A random-field ferromagnet on the square lattice, repeating every 20 sites

The infinite square lattice consists of the integer points (x, y), with metric R² = x² + y². Spins σ = ±1 have H = −Σ J σσ′ − Σ η σ, with bonds on the pairs at R² = 1. The couplings have periods (5,0) and (0,4). Counting x from 0 along each row, the rows y = 0 to 3 of a cell are abcde, fghij, klmno, pqrst. Two letters name a bond, which may cross into the next cell. Unless listed, J = 1 and η = 0.

Sample 1: η = −1 on r; η = −2 on b, f, k, p; η = −3 on a, l; η = 3 on d, i; η = −4 on m, s; η = 4 on e, g, n, q.
Sample 2: η = −1 on e, n; η = 1 on a, k, o; η = −2 on h, j, q; η = 2 on i, l, m, p; η = −3 on c, f; η = 3 on t; η = −4 on r; η = 4 on g.
Sample 3: η = −1 on i; η = 1 on c; η = −2 on h, r; η = 2 on k, n; η = −3 on a; η = 4 on m.
Sample 4: η = −1 on e, r; η = 1 on q; η = −3 on s; η = 3 on c, l; η = −4 on f, h; η = 4 on i.

Bound each sample's ground-state energy per cell, E₀, over all configurations of the infinite lattice.

Per cell, E = −S + 2W, where S is the sum of the strengths |J| and |η|, and W is that sum over the broken (positive) terms. A path of bonds between opposite fields, written [a…b], must break a bond or an end's field. If such paths are weighted so that those through each term add to at most its strength, their total weight is at most W. Those tried here repeat no letter and have at most 6 terms.

Sample 1 has S = 85. Its shortest candidates have 3 terms ([ae], [bg], [bq], [ds], [fg], [gl], [lq], [mn], [ns], [pq], [qr]), and the best weights give W ≥ 11. Breaking ae, bg, bq, ds, fg, gl, lq, mn, ns, pq, qr in every cell would pay for these, but gives [bcd] no break. Allowing up to 4, 5 terms (44, 142 candidates) gives 16, 18.
The certificate puts weight 1 on [ae], [bq], [ds], [fg], [gl], [lq], [mn], [ns], [pq], [abg], [dcr], [ejf], [ets], [ihm], [qrs], [bchg], [ijok], [notp]. So E₀ ≥ −85 + 2·18 = −49.
Setting σ = +1 only on d, e, i, j, n breaks ae, cd, ds, et, fj, hi, jo, mn, no, ns, g, q (a single letter is a field), so W = 18 and E₀ = −49. The shortest paths proved 61% of W. A ground state can break terms with spare strength only at zero density, and here these are af, ap, de, di, fk, in, kl, kp, lm, mr, a, d, e, i, k, l, m, n.

Sample 2 has S = 76. Its shortest candidates have 3 terms ([ae], [af], [et], [fg], [fk], [gh], [hi], [hm], [ij], [in], [jo], [lq], [mn], [mr], [no], [pq]), and the best weights give W ≥ 12. Breaking af, fg, fk, gh, lq, pq, e, i, m, o in every cell would pay for these, but gives [abq] no break. Allowing up to 4, 5 terms (62, 191 candidates) gives 16, 17.
The certificate puts weight 1 on [af], [et], [fk], [fg], [gh], [ij], [mn], [pq], [chm], [cdi], [gbq], [jot], [lqr], [lmr], [rst], [cbap], [hino]. So E₀ ≥ −76 + 2·17 = −42.
Setting σ = +1 only on g, k, l, o, p, t breaks ap, bg, et, fg, fk, gh, jo, lm, lq, no, pq, st, a, i, m, so W = 17 and E₀ = −42. The shortest paths proved 71% of W. Strength is spare on ae, cr, de, ds, ej, fj, gl, kl, ko, kp, ns, pt, g, r.

Sample 3 has S = 57. Its shortest candidates have 3 terms ([ch], [cr], [hm], [in], [mr]), and the best weights give W ≥ 4. Breaking hm, in, mr, c in every cell would pay for these, but gives [afk] no break. Allowing up to 4, 5 terms (16, 41 candidates) gives 7, 8.
The certificate puts weight 1 on [hm], [in], [mr], [afk], [apk], [abc], [nsr], [hglm]. So E₀ ≥ −57 + 2·8 = −41.
Setting σ = +1 on the whole cell breaks a, h, i, r, so W = 8 and E₀ = −41. The shortest paths proved 50% of W.

Sample 4 has S = 64. Its shortest candidates have 3 terms ([ch], [cr], [hi], [qr]), and the best weights give W ≥ 3. Breaking ch, hi, r in every cell would pay for these, but gives [crs] no break. Allowing up to 4 terms (19 candidates) gives 11.
The certificate puts weight 1 on [ch], [hi], [qr], [crs], [cde], [fkl], [fji], [hml], [hgl], [ins], [ids]. So E₀ ≥ −64 + 2·11 = −42.
Setting σ = +1 only on i breaks di, hi, ij, in, c, l, q, so W = 11 and E₀ = −42. The shortest paths proved 27% of W. Strength is spare on ab, ae, af, ap, bc, bg, bq, ej, et, fg, jo, ko, kp, lq, mn, mr, no, ot, pq, pt, st, f.

All this took 0.2 s, with the cell's paths already listed.